Proving which of two geometries is lower

Example 1: bromomethane with its C–H3, C–H4 and C–H5 bonds stretched to 1.40 Å, in 6-31G

A. Bromomethane (CH₃Br, SMILES CBr). Its nuclei are fixed at these points, in Å:
C 0 1.518 0
Br 0 −0.419 0
H3 −0.516 1.855 −0.893
H4 −0.516 1.855 0.893
H5 1.032 1.855 0
We keep 14 electrons in 27 localized RHF/6-31G orbitals, and freeze 30 core electrons. They are 7 filled, 4 empty valence and 16 outer. Its Hartree–Fock energy is −2611.64259 hartree.

B. Bromomethane (CH₃Br, SMILES CBr), with its C–H3, C–H4 and C–H5 bonds stretched from 1.09 to 1.40 Å. The nuclei that differ from A's are at H3 −0.665 1.952 −1.153; H4 −0.665 1.952 1.153; H5 1.331 1.952 0. We keep 14 electrons in 27 localized RHF/6-31G orbitals, and freeze 30 core electrons. They are 7 filled, 4 empty valence and 16 outer. Its Hartree–Fock energy is −2611.51264 hartree.

Each has a Hamiltonian H in its orbitals, defined by its integrals rounded to doubles. Let E(A) and E(B) be their lowest singlet energies, in this finite basis and not the continuum. They are in millihartree, each measured from its own Hartree–Fock energy as rounded above. Hartree–Fock means the solution that our iterations reach, which need not be the lowest. Bounds are proved, rounding errors included, and other numbers are only computed. The bounds on each energy are rounded outwards, and their sums and differences come from the printed numbers. A solve can stop short of its optimum, usually by under 0.1 millihartree, so two solves of the same program can differ slightly. We want the change in total energy from A to B, with the nuclei fixed. Hartree–Fock puts it at 129.95, so it is D = 129.95 + E(B) − E(A).

To gauge the correlation, we look at some of the strongest pair excitations, which move both electrons of a filled orbital i to an empty one a. Each couples to Hartree–Fock by K = (ia|ia) and lies Δ above it, so mixing in that one alone changes the energy by Δ/2 − √(Δ²/4 + K²).
A. Pair excitations: σ(C–H5) → σ*(C–H5) has K = 157 and Δ = 1711, which give −14.3; σ(C–Br) → σ*(C–Br) has K = 127 and Δ = 1155, which give −13.8.
B. Pair excitations: σ(C–H5) → σ*(C–H5) has K = 160 and Δ = 1095, which give −22.9; σ(C–Br) → σ*(C–Br) has K = 128 and Δ = 1166, which give −13.9.

A lower bound L comes from a semidefinite program that writes H − L as a sum of squares, plus terms that vanish at this electron number and spin. The P, Q and G conditions supply the squares O†O in which O is a sum of terms a_p a_q (P), of terms a†_p a†_q (Q), or of terms a†_p a_q and a constant (G). The T2′ condition supplies (C + u)†(C + u) + (C + v)(C + v)†, whose three-body parts cancel. Here C is a sum of cubic terms a†_p a_q a_r, and u and v are sums of single annihilators. We use the doublet part of T2′, in which C has spin ½ and is a sum of terms E_pq a_r, where E_pq = a†_p↑ a_q↑ + a†_p↓ a_q↓. The dual program minimizes the energy over one- and two-electron density matrices that give the vanishing terms a zero mean and no allowed square a negative one. No real state need have these relaxed density matrices. A square's mean is a quadratic form in its coefficients, so each condition says that this form's matrix has no negative eigenvalue. To write it, we normal-order the terms with respect to Hartree–Fock, and count distinct products of spin-orbital operators as orthonormal.

Upper bounds come from selected-CI trial states. For each energy we try two or more choices of orbitals and starting point, suggested by a rough solve with T2′ in full, and keep the most promising.

Errors don't cancel when we bound each energy separately: a lower bound on D needs lower bounds on the energies that it adds and upper bounds on those that it subtracts. We first compute a series of bounds on each energy, from cheap to costly. To see which of them matter for D, we then start from the cheapest and bring in the others one at a time. Each step goes where the slack is, as judged from the bounds already in use. We estimate each energy as its trial state's plus the second-order perturbation correction, and a bound's slack as its distance from that estimate. If a lower bound passes the estimate, we measure the slack from that bound instead. Where a second-order correction has too many terms to sum, we estimate it from a random sample of them. Until the sign of D is proved, we aim to prove the sign of its present estimate. A lower bound is raised by allowing T2′ on more index triples pqr, with any u and v. Occupied means filled in Hartree–Fock, and outer orbitals are the empty ones beyond the valence shells. We give the lowest eigenvalue of that T2′ matrix at the previous lower bound's relaxed density matrices, in thousandths. A negative eigenvalue is a violation, and any above −0.05 is shown as 0.

We start with the smallest trial states, and the lower bounds from P, Q and G alone:
energy | determinants | in | upper bound | correction | estimate | lower bound
E(A) | 998 | localized orbitals | −134.97 | −21.72 | −156.69 | −200.56
E(B) | 2,000 | localized orbitals | −170.14 | −17.44 | −187.58 | −238.10
So D ≥ 129.95 − 238.10 + 134.97 = 26.82 and D ≤ 129.95 − 170.14 + 200.56 = 160.37, and we estimate D ≈ 99.06.

That already proves that A lies below B. We go on to narrow the interval.

Step 1. The slack that we can reduce is 43.87 below E(A), 21.72 above E(A), 50.52 below E(B) and 17.44 above E(B).
We take the next lower bound on E(B), which allows T2′ on the 3283 triples with at least two indices occupied, where the lowest eigenvalue is −29.8. Then E(B) ≥ −211.50, which gains 26.60.
So D ≥ 129.95 − 211.50 + 134.97 = 53.42.

Step 2. The slack that we can reduce is 43.87 below E(A), 21.72 above E(A), 23.92 below E(B) and 17.44 above E(B).
We take the next lower bound on E(A), which allows T2′ on the 3283 triples with at least two indices occupied, where the lowest eigenvalue is −18.3. Then E(A) ≥ −176.05, which gains 24.51.
So D ≤ 129.95 − 170.14 + 176.05 = 135.86.

Step 3. The slack that we can reduce is 19.36 below E(A), 21.72 above E(A), 23.92 below E(B) and 17.44 above E(B).
We take the next lower bound on E(B), which allows T2′ on the 8883 triples with q or r occupied, where the lowest eigenvalue is −5.9. Then E(B) ≥ −197.50, which gains 14.00.
So D ≥ 129.95 − 197.50 + 134.97 = 67.42.

Step 4. The slack that we can reduce is 19.36 below E(A), 21.72 above E(A), 9.92 below E(B) and 17.44 above E(B).
We take the next trial state for E(A), of about 10,000 determinants. Then E(A) ≤ −152.87, which gains 17.90, and the correction of −5.59 makes the estimate −158.46.
So D ≥ 129.95 − 197.50 + 152.87 = 85.32.

Step 5. The slack that we can reduce is 17.59 below E(A), 5.59 above E(A), 9.92 below E(B) and 17.44 above E(B).
We take the next lower bound on E(A), which allows T2′ on the 8883 triples with q or r occupied, where the lowest eigenvalue is −3.5. Then E(A) ≥ −164.50, which gains 11.55.
So D ≤ 129.95 − 170.14 + 164.50 = 124.31.

Step 6. The slack that we can reduce is 6.04 below E(A), 5.59 above E(A), 9.92 below E(B) and 17.44 above E(B).
We take the next trial state for E(B), of about 10,000 determinants. Then E(B) ≤ −181.30, which gains 11.16, and the correction of −7.21 makes the estimate −188.51.
So D ≤ 129.95 − 181.30 + 164.50 = 113.15.

Step 7. The slack that we can reduce is 6.04 below E(A), 5.59 above E(A), 8.99 below E(B) and 7.21 above E(B).
We take the next lower bound on E(B), which allows T2′ on all 19683 triples, where the lowest eigenvalue is −5.0. Then E(B) ≥ −190.54, which gains 6.96.
So D ≥ 129.95 − 190.54 + 152.87 = 92.28.

Step 8. The slack that we can reduce is 6.04 below E(A), 5.59 above E(A) and 7.21 above E(B).
We take the next trial state for E(B), of about 50,000 determinants. Then E(B) ≤ −185.46, which gains 4.16, and the correction of −3.32 makes the estimate −188.78.
So D ≤ 129.95 − 185.46 + 164.50 = 108.99.

Step 9. The slack that we can reduce is 6.04 below E(A), 5.59 above E(A) and 3.32 above E(B).
We take the next lower bound on E(A), which allows T2′ on all 19683 triples, where the lowest eigenvalue is −2.8. Then E(A) ≥ −159.67, which gains 4.83.
So D ≤ 129.95 − 185.46 + 159.67 = 104.16.

Step 10. The slack that we can reduce is 5.59 above E(A) and 3.32 above E(B).
We take the next trial state for E(A), of about 100,000 determinants. Then E(A) ≤ −156.84, which gains 3.97, and the correction of −1.76 makes the estimate −158.60.
So D ≥ 129.95 − 190.54 + 156.84 = 96.25.

Step 11. The slack that we can reduce is 1.76 above E(A) and 3.32 above E(B).
We take the next trial state for E(B), of about 250,000 determinants. Then E(B) ≤ −187.52, which gains 2.06, and the correction of −1.50 makes the estimate −189.02.
So D ≤ 129.95 − 187.52 + 159.67 = 102.10.

Step 12. The slack that we can reduce is 1.76 above E(A) and 1.50 above E(B).
We take the next trial state for E(A), of about 1.8 million determinants. Then E(A) ≤ −158.46, which gains 1.62, and the correction of −0.30 makes the estimate −158.76.
So D ≥ 129.95 − 190.54 + 158.46 = 97.87.

Step 13. The slack that we can reduce is 1.50 above E(B).
We take the next trial state for E(B), of about 1.8 million determinants. Then E(B) ≤ −188.66, which gains 1.14, and the correction of −0.45 makes the estimate −189.11.
So D ≤ 129.95 − 188.66 + 159.67 = 100.96.

In the end 97.87 ≤ D ≤ 100.96, which is about 61.4 to 63.4 kcal/mol. The estimated slack that remains is 2.34 in the lower bounds and 0.75 in the upper bounds.

Example 2: disilane with its Si2–H6, Si2–H7 and Si2–H8 bonds stretched to 2.10 Å, in 6-31G

The definitions and methods carry over from above, with every symbol now referring to this example.

A. Disilane (H₆Si₂, SMILES [SiH3][SiH3], with its heavy atoms numbered from the left). Its nuclei are fixed at these points, in Å:
Si1 0 1.153 0
Si2 0 −1.153 0
H3 0.677 1.714 −1.173
H4 −1.354 1.714 0
H5 0.677 1.714 1.173
H6 −0.677 −1.714 −1.173
H7 −0.677 −1.714 1.173
H8 1.354 −1.714 0
We keep 14 electrons in 28 localized RHF/6-31G orbitals, and freeze 20 core electrons. They are 7 filled, 7 empty valence and 14 outer. Its Hartree–Fock energy is −581.21181 hartree.

B. Disilane (H₆Si₂, SMILES [SiH3][SiH3], with its heavy atoms numbered from the left), with its Si2–H6, Si2–H7 and Si2–H8 bonds stretched from 1.47 to 2.10 Å. The nuclei that differ from A's are at H6 −0.97 −1.956 −1.68; H7 −0.97 −1.956 1.68; H8 1.94 −1.956 0. We keep 14 electrons in 28 localized RHF/6-31G orbitals, and freeze 20 core electrons. They are 7 filled, 7 empty valence and 14 outer. Its Hartree–Fock energy is −581.03566 hartree.

Let E(A) and E(B) be their lowest singlet energies, in this finite basis and not the continuum. They are in millihartree, each measured from its own Hartree–Fock energy as rounded above. We want the change in total energy from A to B, with the nuclei fixed. Hartree–Fock puts it at 176.15, so it is D = 176.15 + E(B) − E(A).

A. Pair excitations: σ(Si1–H3) → σ*(Si1–H3) has K = 125 and Δ = 1245, which give −12.4; σ(Si1–Si2) → σ*(Si1–Si2) has K = 78 and Δ = 1003, which give −6.0.
B. Pair excitations: σ(Si2–H8) → σ*(Si2–H8) has K = 127 and Δ = 623, which give −24.9; σ(Si1–H3) → σ*(Si1–H3) has K = 125 and Δ = 1244, which give −12.4.

We start with the smallest trial states, and the lower bounds from P, Q and G alone:
energy | determinants | in | upper bound | correction | estimate | lower bound
E(A) | 1,000 | localized orbitals | −122.17 | −27.82 | −149.99 | −203.00
E(B) | 3,000 | localized orbitals | −174.41 | −19.73 | −194.14 | −259.01
So D ≥ 176.15 − 259.01 + 122.17 = 39.31 and D ≤ 176.15 − 174.41 + 203.00 = 204.74, and we estimate D ≈ 132.00.

That already proves that A lies below B. We go on to narrow the interval.

Step 1. The slack that we can reduce is 53.01 below E(A), 27.82 above E(A), 64.87 below E(B) and 19.73 above E(B).
We take the next lower bound on E(B), which allows T2′ on the 3430 triples with at least two indices occupied, where the lowest eigenvalue is −45.2. Then E(B) ≥ −227.81, which gains 31.20.
So D ≥ 176.15 − 227.81 + 122.17 = 70.51.

Step 2. The slack that we can reduce is 53.01 below E(A), 27.82 above E(A), 33.67 below E(B) and 19.73 above E(B).
We take the next lower bound on E(A), which allows T2′ on the 3430 triples with at least two indices occupied, where the lowest eigenvalue is −29.3. Then E(A) ≥ −171.09, which gains 31.91.
So D ≤ 176.15 − 174.41 + 171.09 = 172.83.

Step 3. The slack that we can reduce is 21.10 below E(A), 27.82 above E(A), 33.67 below E(B) and 19.73 above E(B).
We take the next lower bound on E(B), which allows T2′ on the 9604 triples with q or r occupied, where the lowest eigenvalue is −12.4. Then E(B) ≥ −210.40, which gains 17.41.
So D ≥ 176.15 − 210.40 + 122.17 = 87.92.

Step 4. The slack that we can reduce is 21.10 below E(A), 27.82 above E(A), 16.26 below E(B) and 19.73 above E(B).
We take the next trial state for E(A), of about 5,000 determinants. Then E(A) ≤ −140.32, which gains 18.15, and the correction of −10.12 makes the estimate −150.44.
So D ≥ 176.15 − 210.40 + 140.32 = 106.07.

Step 5. The slack that we can reduce is 20.65 below E(A), 10.12 above E(A), 16.26 below E(B) and 19.73 above E(B).
We take the next lower bound on E(A), which allows T2′ on the 9604 triples with q or r occupied, where the lowest eigenvalue is −5.4. Then E(A) ≥ −159.67, which gains 11.42.
So D ≤ 176.15 − 174.41 + 159.67 = 161.41.

Step 6. The slack that we can reduce is 9.23 below E(A), 10.12 above E(A), 16.26 below E(B) and 19.73 above E(B).
We take the next trial state for E(B), of about 30,000 determinants. Then E(B) ≤ −191.33, which gains 16.92, and the correction of −6.21 makes the estimate −197.54.
So D ≤ 176.15 − 191.33 + 159.67 = 144.49.

Step 7. The slack that we can reduce is 9.23 below E(A), 10.12 above E(A), 12.86 below E(B) and 6.21 above E(B).
We take the next lower bound on E(B), which allows T2′ on all 21952 triples, where the lowest eigenvalue is −8.3. Then E(B) ≥ −201.87, which gains 8.53.
So D ≥ 176.15 − 201.87 + 140.32 = 114.60.

Step 8. The slack that we can reduce is 9.23 below E(A), 10.12 above E(A) and 6.21 above E(B).
We take the next trial state for E(A), of about 25,000 determinants. Then E(A) ≤ −147.91, which gains 7.59, and the correction of −4.28 makes the estimate −152.19.
So D ≥ 176.15 − 201.87 + 147.91 = 122.19.

Step 9. The slack that we can reduce is 7.48 below E(A), 4.28 above E(A) and 6.21 above E(B).
We take the next lower bound on E(A), which allows T2′ on all 21952 triples, where the lowest eigenvalue is −3.0. Then E(A) ≥ −154.63, which gains 5.04.
So D ≤ 176.15 − 191.33 + 154.63 = 139.45.

Step 10. The slack that we can reduce is 4.28 above E(A) and 6.21 above E(B).
We take the next trial state for E(B), of about 600,000 determinants. Then E(B) ≤ −197.45, which gains 6.12, and the correction of −1.71 makes the estimate −199.16.
So D ≤ 176.15 − 197.45 + 154.63 = 133.33.

Step 11. The slack that we can reduce is 4.28 above E(A) and 1.71 above E(B).
We take the next trial state for E(A), of about 500,000 determinants. Then E(A) ≤ −151.95, which gains 4.04, and the correction of −1.19 makes the estimate −153.14.
So D ≥ 176.15 − 201.87 + 151.95 = 126.23.

Step 12. The slack that we can reduce is 1.19 above E(A) and 1.71 above E(B).
We take the next trial state for E(B), of about 1.5 million determinants. Then E(B) ≤ −198.31, which gains 0.86, and the correction of −1.13 makes the estimate −199.44.
So D ≤ 176.15 − 198.31 + 154.63 = 132.47.

Step 13. The slack that we can reduce is 1.19 above E(A).
We take the next trial state for E(A), of about 1.5 million determinants. Then E(A) ≤ −152.61, which gains 0.66, and the correction of −0.64 makes the estimate −153.25.
So D ≥ 176.15 − 201.87 + 152.61 = 126.89.

In the end 126.89 ≤ D ≤ 132.47, which is about 79.6 to 83.1 kcal/mol. The estimated slack that remains is 3.81 in the lower bounds and 1.77 in the upper bounds.